Ground state of 11 particles with the Yukawa repulsion exp(−2r)/r on a cone

11 identical classical particles lie on the cone z = 2ρ, ρ ≤ 1 (ρ is the distance from the z axis). Each of the 55 pairs adds v = exp(−2r)/r, with r the straight-line distance. Enclose the lowest energy E₀ over all configurations.

Bounds, including the cost of any other n, are rounded outwards (lower ones down, upper ones up). Gaps come from the printed bounds.

The tangent in r² at r = 1.85 gives v ≥ 0.044769 − 0.0091763r² (rounded outwards). All points lie in a ball of squared radius 1.5625, so Σ_pairs r² ≤ 189.0625, and E₀ ≥ 0.72. A regular 11-gon at ρ = 1 has the distances 0.563, 1.081, 1.511, 1.819, 1.98. Unrounded, they give v = 0.575, 0.106, 0.0322, 0.0145, 0.00964, so E₀ ≤ 8.12.

The best of 600 numerical descents (point group Cs), with its particles grouped by place on the meridian, and with distances and energies from the unrounded positions:
particles | ρ | z | azimuths φ (°) | nearest r | Σv within
1 | 0 | 0 | – | 1.17 | 0
3 | 0.524 | 1.05 | 43 163 283 | 0.907 | 0.53832
7 | 1 | 2 | 0 52 103 154 206 257 309 | 0.863 | 1.69142
Pairs between rows add 0.24591 (1 with 2), 0.03576 (1 with 3), 1.01565 (2 with 3). The total, verified and rounded up, gives E₀ ≤ 3.5271.

Let K(x, x′) = Σ_m K_m(s, s′) cos m(φ − φ′), s being the place on the meridian. If each K_m is a positive semidefinite form in a few functions of s, then Σ_ij K, with i = j included, is a sum of squares. Subtracting it and sharing the one-body terms among the pairs gives E₀ ≥ 55 min [v − 2K(x, x′) + W(x) + W(x′)] with W = −K(x, x)/10. With functions adapted to the trial configuration above, a semidefinite program picks K at sampled positions, and the minimum is then bounded rigorously on small cells that cover all positions. Its dual, the relaxed optimum, is a pair distribution that no configuration need have. The table gives its (uncertified) particle count and mean z in zones cut midway between the rows above. Gaps are relative to 11a|v′(a)| = 6.15, with a = 0.865 the median nearest distance.
functions for m = 0, 1, … | relaxed optimum | lower bound | gap | seconds
4 1 1 | 0.44 at 0.01, 2.44 at 0.8, 8.12 at 2 | 2.07 | 24% | 6.4
5 2 2 1 | 1 at ≈0, 2.27 at 0.97, 7.73 at 2 | 3.188 | 5.5% | 7.1
7 4 3 2 1 1 | 1 at ≈0, 3 at 1.05, 7 at 2 | 3.4967 | 0.49% | 9.0
9 6 5 4 3 2 2 1 1 | 1 at ≈0, 3 at 1.05, 7 at 2 | 3.5255 | 0.026% | 8.2
12 9 8 7 6 5 4 3 2 2 1 1 | 1 at ≈0, 3 at 1.05, 7 at 2 | 3.5257 | 0.023% | 10

A harmonic costs nothing on a thin ring where its own sum vanishes. On the trial's largest row, the unrounded angles give Σ_ij cos m(φ − φ′) = 2×10⁻⁵, 4×10⁻⁷, 0.002, 0.004, 2×10⁻⁶, 0.0008, 48.97, 0.002, 1×10⁻⁵, 0.03, 0.03 for m = 1 to 11. Of the best kernel's gap of 0.0014 (with shares from unrounded values), 26% is the trial's Σ_ij K, led by m = 3 (18%) and m = 4 (7%). Passing from sampled positions to whole cells loses 69%, and the rest is pairs above the minimum.

The number n of particles with z < 0.5 is 1 in the trial and 1 in the best kernel's relaxed optimum. Once n is fixed, pairs with two, one or no particles there can have separate minima. For n = 1 a new kernel gives 10 × 0.0596247 + 45 × 0.0651028 ≥ 3.5258. One more kernel is made for n = 0 and one for n = 2 to 11 together (43 s in all), and each n takes the best bound from any kernel, the earlier ones included:
n | E, at least
0 | 4.0263
1 | 3.5258
2 | 3.7476
3 | 4.2614
4 to 11 | 4.7758
Every ground state thus has n = 1, and any other n costs at least 0.22 more. In all, 3.5258 ≤ E₀ ≤ 3.5271, a gap of 0.021% against the tangent's 46%.